A sum of squares for a Heisenberg magnet on a wheel with seven spokes

Site i has spin sᵢ and spin vector Sᵢ (ħ = 1). Enclose the lowest eigenvalue E₀ of
  H = 3S₁·S₂ + 3S₁·S₇ + S₁·S₈ + 3S₂·S₃ + S₂·S₈ + 3S₃·S₄ + S₃·S₈ + 3S₄·S₅ + S₄·S₈ + 3S₅·S₆ + S₅·S₈ + 3S₆·S₇ + S₆·S₈ + S₇·S₈, with all spins 1/2

The aim is to write the energy as a constant plus squares A†A, whose means cannot be negative. Write [i j] for 4Sᵢ·Sⱼ. For spins ½, [i j]² = 3 − 2[i j] and [i j][j k] + [j k][i j] = 2[i k]. H is unchanged by the site permutations (1 2 3 4 5 6 7) and (1 2)(3 7)(4 6). Average the ground state over the group that these generate, and write ≃ between operators that then have equal means. Let K = 4H ≃ 21[1 2] + 7[1 8], and take
  A₁ = 17 + 2[1 2] + [1 4] + 3[1 7] + 2[1 8] − [2 3] + 3[5 6] + 4[6 7] − [7 8]
    A₁² = 424 + 60[1 2] + 32[1 4] + 80[1 7] + 54[1 8] − 36[2 3] + 84[5 6] + 104[6 7] − 24[7 8] + 4[2 4] + 12[2 7] + 8[2 8] − 4[1 3] + 12[1 2][5 6] + 16[1 2][6 7] − 4[1 2][7 8] + 6[4 7] + 4[4 8] − 2[1 4][2 3] + 6[1 4][5 6] + 8[1 4][6 7] − 2[1 4][7 8] − 6[1 7][2 3] + 18[1 7][5 6] + 24[1 6] − 4[1 8][2 3] + 12[1 8][5 6] + 16[1 8][6 7] − 6[2 3][5 6] − 8[2 3][6 7] + 2[2 3][7 8] + 24[5 7] − 6[5 6][7 8] − 8[6 8] ≃ 424 + 292[1 2] + 38[1 4] + 34[1 8] + 60[1 3] − 2[1 2][4 5] + 28[1 2][3 4] + 2[1 2][3 8] − 2[1 4][2 3] + 14[1 5][2 3] − 2[1 5][2 8] + 14[1 2][4 8]
  A₂ = 4[1 7] − 3[2 3] + 11[2 7] + 8[3 7] + [4 5] + 5[4 7] + 4[5 7] + [6 7] + 3[7 8]
    A₂² = 786 − 32[1 7] − 24[1 7][2 3] + 88[1 2] + 64[1 3] + 8[1 7][4 5] + 40[1 4] + 32[1 5] + 8[1 6] + 24[1 8] + 158[2 3] − 194[3 7] − 290[2 7] − 6[2 3][4 5] − 30[2 3][4 7] − 24[2 3][5 7] − 6[2 3][6 7] − 18[2 3][7 8] + 22[2 7][4 5] + 110[2 4] + 88[2 5] + 22[2 6] + 66[2 8] + 16[3 7][4 5] + 80[3 4] + 64[3 5] + 16[3 6] + 48[3 8] + 38[4 5] − 22[5 7] − 42[4 7] + 2[4 5][6 7] + 6[4 5][7 8] + 10[4 6] + 30[4 8] + 8[5 6] + 24[5 8] − 2[6 7] + 6[6 8] − 18[7 8] ≃ 786 + 338[1 2] − 28[1 2][3 4] − 56[1 3] + 2[1 2][4 5] − 38[1 4] + 180[1 8] − 14[1 5][2 3] − 2[1 2][4 6] − 12[1 2][4 8]
Let W = A₁² + A₂², and compare it with the energy term by term:
operator | coefficient in W | in 30K
[1 2] | 292 + 338 = 630 | 630
[1 8] | 34 + 180 = 214 | 210
[1 4] | 38 − 38 = 0 | 0
[1 3] | 60 − 56 = 4 | 0
[1 2][4 5] | −2 + 2 = 0 | 0
[1 2][3 4] | 28 − 28 = 0 | 0
[1 2][3 8] | 2 | 0
[1 4][2 3] | −2 | 0
[1 5][2 3] | 14 − 14 = 0 | 0
[1 5][2 8] | −2 | 0
[1 2][4 8] | 14 − 12 = 2 | 0
[1 2][4 6] | −2 | 0
1 | 424 + 786 = 1210 | 0
So 30K ≃ W − 1210 − 4[1 8] − 4[1 3] − 2[1 2][3 8] + 2[1 4][2 3] + 2[1 5][2 8] − 2[1 2][4 8] + 2[1 2][4 6]. As ⟨W⟩ ≥ 0 and each bracket is −3 or 1, 4E₀ ≥ (−1210 − 4 − 4 − 18 − 6 − 6 − 18 − 6)/30 = −212/5 = −42.4.

For an upper bound, take a + b − c + d, where a = (1,2)(3,4)(5,6)(7,8), b = (1,2)(3,8)(4,5)(6,7), c = (1,2)(3,4)(5,8)(6,7), d = (1,7)(2,8)(3,4)(5,6) are products of singlets (↑↓ − ↓↑)/√2. Between two of them, Sᵢ·Sⱼ is −3/4 or 3/4 times the overlap if their bonds link i to j in an odd or even number of steps, and otherwise 0. So
  ⟨a|H|a⟩ = (3/4)(−3 − 3 − 3 − 1) = −15/2
  ⟨a|b⟩ = 1/4, ⟨a|H|b⟩ = (3/16)(−3 − 3 − 1 − 3 + 1 − 3 − 1 − 3 + 1 − 1) = −3
  ⟨a|c⟩ = −1/2, ⟨a|H|c⟩ = (−3/8)(−3 − 3 − 3 − 1 − 3 + 1 − 1) = 39/8
  ⟨a|d⟩ = 1/2, ⟨a|H|d⟩ = (3/8)(−3 − 3 + 1 − 1 − 3 − 3 − 1) = −39/8
  ⟨b|H|b⟩ = (3/4)(−3 − 1 − 3 − 3) = −15/2
  ⟨b|c⟩ = −1/2, ⟨b|H|c⟩ = (−3/8)(−3 − 3 − 1 − 3 + 1 − 1 − 3) = 39/8
  ⟨b|d⟩ = 1/8, ⟨b|H|d⟩ = (3/32)(−3 − 3 + 1 + 3 − 1 − 3 − 1 − 3 + 1 − 3 − 1 − 3 + 1 − 1) = −3/2
  ⟨c|H|c⟩ = (3/4)(−3 − 3 − 1 − 3) = −15/2
  ⟨c|d⟩ = −1/4, ⟨c|H|d⟩ = (−3/16)(−3 − 3 + 1 − 1 − 3 − 3 − 1 − 3 + 1 − 1) = 3
  ⟨d|H|d⟩ = (3/4)(−3 − 1 − 3 − 3) = −15/2
and ⟨H⟩ = [−15/2 + 2·(−3) − 2·(39/8) + 2·(−39/8) − 15/2 − 2·(39/8) + 2·(−3/2) − 15/2 − 2·3 − 15/2]/[1 + 2·(1/4) − 2·(−1/2) + 2·(1/2) + 1 − 2·(−1/2) + 2·(1/8) + 1 − 2·(−1/4) + 1] = −9.

Hence −10.6 ≤ E₀ ≤ −9, a gap of 18% of the trial energy's depth below the spectrum's mean (at 0). Numerically (uncertified) E₀ ≈ −9.3155, so the lower bound has 80% of the slack.